Cutting planes from counting electrons and coupling spins: 5 electrons in 8 orbitals of VO₂ with its V–O3 bond stretched to 3.80 Å

VO₂, bent to 120°, with its V–O3 bond stretched from 1.61 to 3.80 Å. It lies in the xy plane. We keep 5 electrons in 8 localized ROHF/def2-SVP orbitals of the doublet, and freeze the other 34. Filled in the mean field: 1 = pz(O3), 2 = sd(V). Half filled: 3 = d(V). Empty: 4 = p(O3), 5 = outer hybrid(V), 6 = outer p(V), 7 = outer pz(V), 8 = outer pz(O3). Outer orbitals lie beyond the valence shells.

H = Σ h_pq E_pq + ½ Σ (pq|rs)(E_pq E_rs − δ_qr E_ps), where E_pq = a_p†a_q + b_p†b_q, and a and b annihilate up and down electrons. Our bounds are for this finite model, defined by these rounded integrals, with h_pq = h_qp, (pq|rs) = (qp|rs) = (rs|pq) and all others zero. Repulsion integrals under 2 were replaced by their mean field. All energies are in millihartree.
h11 = −1824, h22 = −1533, h33 = −1859, h44 = −1824, h55 = −709, h66 = −991, h77 = −960, h88 = −454, h17 = 17, h18 = 218, h24 = −28, h25 = 157, h26 = 51, h37 = 14, h45 = −8, h46 = −16, h56 = 15, h78 = 16
(11|11) = 805, (11|22) = 143, (11|33) = 138, (11|44) = 721, (11|55) = 143, (11|66) = 149, (11|77) = 136, (11|88) = 653, (22|22) = 412, (22|33) = 505, (22|44) = 146, (22|55) = 327, (22|66) = 313, (22|77) = 311, (22|88) = 142, (33|33) = 780, (33|44) = 142, (33|55) = 377, (33|66) = 352, (33|77) = 351, (33|88) = 138, (44|44) = 796, (44|55) = 144, (44|66) = 152, (44|77) = 138, (44|88) = 596, (55|55) = 348, (55|66) = 265, (55|77) = 264, (55|88) = 142, (66|66) = 303, (66|77) = 268, (66|88) = 147, (77|77) = 301, (77|88) = 136, (88|88) = 573
(14|14) = 40, (18|18) = 155, (23|23) = 22, (24|24) = 4, (25|25) = 37, (26|26) = 53, (27|27) = 52, (35|35) = 5, (36|36) = 12, (37|37) = 12, (48|48) = 17, (56|56) = 13, (57|57) = 12, (67|67) = 21, (78|78) = 2
(11|17) = −17, (11|18) = −215, (11|24) = 35, (11|25) = −4, (11|26) = −26, (11|37) = −7, (11|45) = −4, (11|46) = 22, (11|56) = −8, (11|78) = 32, (22|18) = −2, (22|24) = −16, (22|25) = −59, (22|45) = 3, (22|46) = −4, (22|78) = −11, (33|24) = −22, (33|25) = −92, (33|38) = 2, (33|45) = 5, (33|46) = −5, (33|78) = −13, (44|17) = −15, (44|18) = −189, (44|24) = 39, (44|25) = −4, (44|26) = −26, (44|37) = −7, (44|45) = −4, (44|46) = 25, (44|56) = −9, (44|78) = 29, (55|24) = −11, (55|25) = −52, (55|45) = 3, (55|46) = −3, (55|78) = −7, (66|18) = −2, (66|24) = −10, (66|25) = −14, (66|46) = −5, (66|78) = −7, (77|24) = −11, (77|25) = −15, (77|46) = −3, (77|78) = −10, (88|17) = −12, (88|18) = −148, (88|24) = 28, (88|25) = −3, (88|26) = −25, (88|37) = −6, (88|45) = −2, (88|46) = 17, (88|56) = −8, (88|78) = 27
(12|14) = 2, (14|16) = 2, (14|48) = −12, (17|18) = 10, (18|24) = −10, (18|45) = 4, (18|46) = −8, (18|78) = −9, (23|35) = −3, (23|67) = 14, (24|25) = 3, (24|26) = −3, (24|46) = 2, (24|78) = 2, (25|45) = −2, (26|37) = 20, (26|46) = −4, (26|56) = 17, (26|78) = −2, (27|28) = −3, (27|36) = 19, (27|47) = −4, (27|57) = 15, (35|67) = 2, (36|57) = 6, (37|56) = 7

How far can a lower bound on the energy E of the lowest doublet be raised by linear inequalities that can be derived by hand, with no new matrix conditions? The variational 2-RDM (two-electron reduced density matrix) lower bound, or bootstrap, is a semidefinite program. Its unknowns are the one- and two-body moments (expectation values), and it minimizes ⟨H⟩ under conditions that the true state meets. The moments that it finds, the minimizer, need not be those of any state. They can be taken real, and averaged over spin rotations and the changes of orbitals' signs that leave H unchanged. For an open shell, averaging over rotations makes the program smaller but the bound weaker. We start with the sum rules ⟨N⟩ = 5, ⟨E_pq N⟩ = 5⟨E_pq⟩ and ⟨S²⟩ = ¾, and with ⟨O†O⟩ ≥ 0 for every O that removes two electrons (the P condition), adds two (Q) or moves one (G). At each step we try several further conditions, and keep the cheapest that gains at least three quarters as much as the best.

For orbital 1, say, n1 = E11, m1 = 2 − n1, q1 = n1 − 1, S1 is its spin, and z1, s1 and d1 project on zero, single and double occupation. A configuration lists the number of electrons in each orbital. The upper bound comes from a trial state, here the lowest doublet eigenvector, at −5648.916. Its main configurations, with their weights rounded down, are 12110000 98.6%, 10110200 0.51%, 10110020 0.49%, 11010110 0.09%, 02110001 0.08%, 10112000 0.06%. Numbers are computed in floating point unless they are called proved. Proved bounds are rounded outwards. Unproved energies and gains can be off by 1 in their last digit, as we round them so that they add up. Working uses the printed numbers, an expectation value given without working uses the unrounded moments, and a 0 may be a small number rounded.

Step 1. P, Q and G give −5651.781, which leaves a gap of 2.865. We show a few of the moments, rounded, in units of 10⁻⁴. We mostly pick ones that differ a lot from the trial state's, or that a test below depends on.
moment | meaning | trial state | minimizer
m2n6 | holes in sd(V) times electrons in outer p(V) | 219 | 277
m2n7 | holes in sd(V) times electrons in outer pz(V) | 210 | 247
q1q4 | excess electrons in pz(O3) times excess electrons in p(O3) | 0 | −291
S1·S2 | spin correlation of pz(O3) and sd(V) | −4 | −854
S3·S4 | spin correlation of d(V) and p(O3) | −4990 | −2464
S4·S6 | spin correlation of p(O3) and outer p(V) | 0 | −61
E42 | an electron from sd(V) to p(O3) | −221 | 21
Against the trial state, the minimizer changes the terms of H that move no electrons by +2.34. Among the others, it saves most on moving an electron from sd(V) to p(O3) (−2.21), then a pair from pz(O3) to outer pz(O3) (−1.65), then two electrons from sd(V) and d(V) to outer p(V) and outer pz(V) (−0.83).

To find the numbered tests, we scan thousands of simple inequalities at the minimizer, and pick a few that it breaks, favouring short ones with a large estimated gain.

(1) An odd number of electrons in outer hybrid(V), outer p(V) and outer pz(V) leaves a net spin. With Y = 2 m2 − n5 − n6 − n7 − 1 and T = S5 + S6 + S7, Y + 2Tz is odd, so its square is at least 1, and averaging over rotations gives 3Y² + 4T² ≥ 3.
⟨Y²⟩ = ⟨1 + 3 n5 + 3 n6 + 3 n7 + 8 z2 + 2 d5 + 2 d6 + 2 d7 − 4 m2n5 − 4 m2n6 − 4 m2n7 + 2 n5n6 + 2 n5n7 + 2 n6n7⟩ = 10000 + 3(15) + 3(140) + 3(127) + 8(106) + 2(7) + 2(57) + 2(51) − 4(29) − 4(277) − 4(247) + 2(0) + 2(1) + 2(24) = 9762
⟨T²⟩ = ⟨¾ s5 + ¾ s6 + ¾ s7 + 2 S5·S6 + 2 S5·S7 + 2 S6·S7⟩ = ¾(0) + ¾(26) + ¾(24) + 2(0) + 2(0) + 2(−17) = 3.5
⟨3Y² + 4T² − 3⟩ = 3(9762) + 4(3.5) − 30000 = −700, which is impossible. The trial state gives 14.7.

(2) The spin of p(O3) can couple to outer p(V) only while that holds one electron, and S4·S6 is −¾ in a singlet and ¼ in a triplet. So S4·S6 ≥ −¾ s6.
⟨¾ s6 + S4·S6⟩ = ¾(26) + (−61) = −41.5, which is impossible. The trial state gives 8.9. Mixing in 41.5/50.4 ≈ 82% of the trial state would repair it, so alone it can close at most that much of the gap.

(3) X = q1 + q4, the electrons in pz(O3) and p(O3) less 2, takes integer values, so X² ≥ X.
⟨X⟩ = ⟨q1 + q4⟩ = 473 + 272 = 745
⟨X²⟩ = ⟨2 − s1 − s4 + 2 q1q4⟩ = 20000 − 9517 − 9709 + 2(−291) = 192
⟨½X(X − 1)⟩ = ½(192) − ½(745) = −276.5, which is impossible. The trial state gives 10.1.

A condition's cost is its number of Lagrange multipliers: one for an equation or inequality, and r(r + 1)/2 for each spin block with r rows, which makes 6304 for P, Q and G. Its gain is the rise in the bound when we add it and solve again.
condition | cost | gain
(1) alone | 1 | 0.074
(2) alone | 1 | 0.013
(3) alone | 1 | 1.069
(1), (2) and (3) | 3 | 1.150
(3) for every choice of orbitals | 28 | 1.069
(2) for every choice of orbitals | 56 | 0.019
We keep (3) alone, and the gap falls to 1.796.

Step 2.
moment | meaning | trial state | minimizer
q1 | excess electrons in pz(O3) | −9 | 36
S1·S3 | spin correlation of pz(O3) and d(V) | −4991 | −6595
S2·S4 | spin correlation of sd(V) and p(O3) | −6 | −280
S3·S4 | spin correlation of d(V) and p(O3) | −4990 | −2981
E62E73 | electrons from sd(V) to outer p(V) and from d(V) to outer pz(V) | −233 | −393

(4) W = S2·S4 − 3 S2·S3 vanishes unless sd(V) has an unpaired electron. If only orbital 4 has one too, W ≥ −¾, and if only 3 has, W ≥ −¾. If both have, W is −½ in the quartet and ½ ± ½√13 in the doublets. So, rounding down, W ≥ −(11/8) s2.
⟨(11/8) s2 + S2·S4 − 3 S2·S3⟩ = (11/8)(161) + (−280) − 3(63) ≈ −248, which is impossible. The trial state gives 26.

(5) The spin of sd(V) can't pair fully with pz(O3) and p(O3) at once. They have spin j ≤ 1, and its product with a spin ½ is at least −(j + 1)/2. So S2·(S1 + S4) ≥ −s2.
⟨s2 + S1·S2 + S2·S4⟩ = 161 + (−143) + (−280) = −262, which is impossible. The trial state gives 7.9.

(6) X = q1 + q4 + n8, the electrons in pz(O3), p(O3) and outer pz(O3) less 2, takes integer values, so X² ≥ X.
⟨X⟩ = ⟨q1 + q4 + n8⟩ = 36 + 16 + 14 = 66
⟨X²⟩ = ⟨2 + n8 − s1 − s4 + 2 d8 + 2 q1q4 + 2 q1n8 + 2 q4n8⟩ = 20000 + 14 − 9944 − 9978 + 2(2) + 2(−13) + 2(−13) + 2(−3) = 38
⟨½X(X − 1)⟩ = ½(38) − ½(66) = −14, which is impossible. The trial state gives 1.3.

condition | cost | gain
(4) alone | 1 | 0.040
(5) alone | 1 | 0.023
(6) alone | 1 | 0.143
(1) alone | 1 | 0.068
(4), (5) and (6) | 3 | 0.214
(6) for every choice of orbitals | 56 | 0.154
(2) for every choice of orbitals | 56 | 0.030
(5) for every choice of orbitals | 168 | 0.042
(4) for every choice of orbitals | 336 | 0.068
We keep (4), (5) and (6), and the gap falls to 1.582.

Step 3.
moment | meaning | trial state | minimizer
m2q3 | holes in sd(V) times excess electrons in d(V) | −10 | 99
q1m2 | excess electrons in pz(O3) times holes in sd(V) | 0 | −85
S2·S3 | spin correlation of sd(V) and d(V) | −3 | 55
S3·S4 | spin correlation of d(V) and p(O3) | −4990 | −2907
E62E73 | electrons from sd(V) to outer p(V) and from d(V) to outer pz(V) | −233 | −391

(7) An orbital that is empty or doubly occupied acts as a spin ½ (Anderson's pseudospin), which adding a pair flips. W = ¼[(n1 − 1)(n2 − 1) + (E12² + E21²)] is a product of the pseudospins of pz(O3) and sd(V). It is ¼ or −¾ if neither is singly occupied, and otherwise 0. So W ≤ ¼(1 − s1).
⟨¼(1 − s1) − W⟩ = ⟨¼ − ¼ q1 − ¼ s1 + ¼ q1m2 − ½ E12²⟩ = 2500 − ¼(11) − ¼(9972) + ¼(−85) − ½(0) = −17, which is impossible. The trial state gives 4.4. So alone it can close at most 17/21.4 ≈ 79% of the gap.

(8) An odd number of electrons in sd(V) and outer hybrid(V) leaves a net spin. With Y = m2 − 2 q3 − n5 − 1 and T = S2 + S5, Y + 2Tz is odd, so 3Y² + 4T² ≥ 3.
⟨Y²⟩ = ⟨5 − m2 + 4 q3 + 3 n5 + 2 z2 − 4 s3 + 2 d5 − 4 m2q3 − 2 m2n5 + 4 q3n5⟩ = 50000 − 368 + 4(24) + 3(16) + 2(130) − 4(9976) + 2(7) − 4(99) − 2(32) + 4(3) = 9698
⟨T²⟩ = ⟨¾ s2 + ¾ s5 + 2 S2·S5⟩ = ¾(108) + ¾(1) + 2(0) ≈ 82
⟨3Y² + 4T² − 3⟩ = 3(9698) + 4(82) − 30000 = −578, which is impossible. The trial state gives 124. So alone it can close at most 578/702 ≈ 82% of the gap.

(9) The spin of d(V) can couple to sd(V) only while that holds one electron. So S2·S3 ≤ ¼ s2.
⟨¼ s2 − S2·S3⟩ = ¼(108) − 55 = −28, which is impossible. The trial state gives 6.9. So alone it can close at most 28/34.9 ≈ 80% of the gap.

A triangle inequality says that the probabilities of an occupation pattern on three spin orbitals and of its opposite have a nonnegative sum.
condition | cost | gain
(7) alone | 1 | 0.016
(8) alone | 1 | 0.055
(9) alone | 1 | 0.075
(1) alone | 1 | 0.071
(7) for every choice of orbitals | 56 | 0.066
(9) for every choice of orbitals | 56 | 0.090
(2) for every choice of orbitals | 56 | 0.012
(8) for every choice of orbitals | 168 | 0.243
all triangle inequalities | 1120 | 0.171
We keep (8) for every choice of orbitals, and the gap falls to 1.339.

Step 4.
moment | meaning | trial state | minimizer
S1·S3 | spin correlation of pz(O3) and d(V) | −4991 | −6893
S3·S4 | spin correlation of d(V) and p(O3) | −4990 | −2929
S3·S6 | spin correlation of d(V) and outer p(V) | −1 | 24
S4·S6 | spin correlation of p(O3) and outer p(V) | 0 | −78
E62E73 | electrons from sd(V) to outer p(V) and from d(V) to outer pz(V) | −233 | −372
Against the trial state, the minimizer changes the terms of H that move no electrons by +1.70. Among the others, it saves most on moving two electrons from sd(V) and d(V) to outer p(V) and outer pz(V) (−0.79), then a pair from sd(V) to outer p(V) (−0.54), then a pair from sd(V) to outer pz(V) (−0.34).

(10) Let T = S4 + S6 + S7, the spin of p(O3), outer p(V) and outer pz(V), and X = s4 − s6 − s7. If just 4 is singly occupied, X = 1 and a spin is left over, so T² ≥ ¾. Otherwise X ≤ 0. So T² ≥ ¾X.
⟨T² − ¾X⟩ = ⟨(3/2) s6 + (3/2) s7 + 2 S4·S6 + 2 S4·S7 + 2 S6·S7⟩ = (3/2)(22) + (3/2)(22) + 2(−78) + 2(3) + 2(−15) = −114, which is impossible. The trial state gives 17.9.

(11) W = S4·S6 − 3 S3·S6 vanishes unless outer p(V) has an unpaired electron. If only orbital 4 has one too, W ≥ −¾, and if only 3 has, W ≥ −¾. If both have, W is −½ in the quartet and ½ ± ½√13 in the doublets. So, rounding down, W ≥ −(11/8) s6.
⟨(11/8) s6 + S4·S6 − 3 S3·S6⟩ = (11/8)(22) + (−78) − 3(24) ≈ −120, which is impossible. The trial state gives 17.8.

(12) An odd number of electrons in d(V) leaves a net spin. With Y = q3 and T = S3 − 2 S6 − 2 S7, Y + 2Tz is odd, so 3Y² + 4T² ≥ 3.
⟨Y²⟩ = ⟨1 − s3⟩ = 10000 − 9946 = 54
⟨T²⟩ = ⟨¾ s3 + 3 s6 + 3 s7 − 4 S3·S6 − 4 S3·S7 + 8 S6·S7⟩ = ¾(9946) + 3(22) + 3(22) − 4(24) − 4(22) + 8(−15) = 7287.5
⟨3Y² + 4T² − 3⟩ = 3(54) + 4(7287.5) − 30000 = −688, which is impossible. The trial state gives 33.

condition | cost | gain
(10) alone | 1 | 0.015
(11) alone | 1 | 0.035
(12) alone | 1 | 0.040
(10), (11) and (12) | 3 | 0.054
(9) for every choice of orbitals | 56 | 0.073
(10) for every choice of orbitals | 168 | 0.024
(12) for every choice of orbitals | 168 | 0.040
(11) for every choice of orbitals | 336 | 0.051
all triangle inequalities | 1120 | 0.027
The last addition has cut the gain of all triangle inequalities from 0.171 to 0.027. We keep (9) for every choice of orbitals, and the gap falls to 1.266.

Step 5.
moment | meaning | trial state | minimizer
q1 | excess electrons in pz(O3) | −9 | 15
m2q4 | holes in sd(V) times excess electrons in p(O3) | 5 | −46
S3·S4 | spin correlation of d(V) and p(O3) | −4990 | −3105
S4·S6 | spin correlation of p(O3) and outer p(V) | 0 | −65
E62E73 | electrons from sd(V) to outer p(V) and from d(V) to outer pz(V) | −233 | −386

(13) While outer p(V) holds one electron, the other orbitals have spin 0 or 1, to make ½ in all. Then S6·S = ½(S² + S6² − (S − S6)²) is ¾ or −¼. So S6·S ≥ −¼ s6.
⟨S6·S⟩ = ⟨¾ s6 + S1·S6 + S2·S6 + S3·S6 + S4·S6 + S5·S6 + S6·S7 + S6·S8⟩ = ¾(23) + (−1) + (−1) + 6 + (−65) + 0 + (−16) + 0 ≈ −60
⟨¼ s6 + S6·S⟩ = ¼(23) + (−60) ≈ −54, which is impossible. The trial state gives 3.6.

(14) An odd number of electrons in outer p(V), outer pz(V) and outer pz(O3) leaves a net spin. With Y = 2 q1 + n6 + n7 + n8 − 1 and T = S6 + S7 + S8, Y + 2Tz is odd, so 3Y² + 4T² ≥ 3.
⟨Y²⟩ = ⟨5 − 4 q1 − n6 − n7 − n8 − 4 s1 + 2 d6 + 2 d7 + 2 d8 + 4 q1n6 + 4 q1n7 + 4 q1n8 + 2 n6n7 + 2 n6n8 + 2 n7n8⟩ = 50000 − 4(15) − 140 − 132 − 12 − 4(9954) + 2(59) + 2(54) + 2(1) + 4(−19) + 4(−13) + 4(−11) + 2(24) + 2(3) + 2(2) = 9954
⟨T²⟩ = ⟨¾ s6 + ¾ s7 + ¾ s8 + 2 S6·S7 + 2 S6·S8 + 2 S7·S8⟩ = ¾(23) + ¾(24) + ¾(9) + 2(−16) + 2(0) + 2(0) = 10
⟨3Y² + 4T² − 3⟩ = 3(9954) + 4(10) − 30000 = −98, which is impossible. The trial state gives 106. So alone it can close at most 98/204 ≈ 48% of the gap.

(15) W = ¼[(n2 − 1)(n4 − 1) − (E24² + E42²)] is a product of the pseudospins of sd(V) and p(O3). It is ¼ or −¾ if neither is singly occupied, and otherwise 0. So W ≤ ¼(1 − s4).
⟨¼(1 − s4) − W⟩ = ⟨¼ − ¼ q4 − ¼ s4 + ¼ m2q4 + ½ E42²⟩ = 2500 − ¼(6) − ¼(9941) + ¼(−46) + ½(−23) = −9.75, which is impossible. The trial state gives 1.7. So alone it can close at most 9.75/11.45 ≈ 85% of the gap.

condition | cost | gain
(13) alone | 1 | 0.009
(14) alone | 1 | 0.024
(15) alone | 1 | 0.009
(10), (11) and (12) | 3 | 0.021
(13) for every choice of orbitals | 8 | 0.012
(15) for every choice of orbitals | 56 | 0.009
(11) for every choice of orbitals | 336 | 0.011
all triangle inequalities | 1120 | 0.011
We keep (14) alone, and the gap falls to 1.242.

Erdahl's T1 condition is ⟨O†O + OO†⟩ ≥ 0 for any sum O of products of three annihilators. The three-body terms cancel. T2 is like T1, but for products of a creator followed by two annihilators. T2′ extends T2 by letting each of its two squares add its own single annihilators, on any of the same orbitals, to O.
These five additions cost 229, and close 57% of the gap. Leaving out each addition in turn would lose 0.000, 0.258, 0.218, 0.070 and 0.024. So (3) could now be dropped. For comparison, P, Q and G would leave 2.036 with all of T1 at a cost of 15792, or 0.860 with all of T2′ at a cost of 164856. On top of all of T2′, our inequalities would still gain 0.795, so it doesn't imply them all.

For the member of the multiplet with Sz = S, which S₊ annihilates, instead of the average over rotations, P, Q and G alone would cost 18200 and leave an energy gap of 2.589.

For the conditions that we kept, the Lagrange multipliers write H as a constant plus terms with nonnegative expectation values (a sum-of-squares certificate, too long to print). Rounding them and the trial state, checking in exact arithmetic and rounding the result outwards proves −5650.158 ≤ E ≤ −5648.915.
Evaluating the certificate in the trial state shows where the remaining gap is, rounded so as to add up: 0.287 in P, 0.152 in Q, 0.686 in G, 0.037 in (4), (5) and (6), 0.028 in (8) for every choice of orbitals, 0.025 in (9) for every choice of orbitals and 0.027 in (14). The other condition has under 0.001.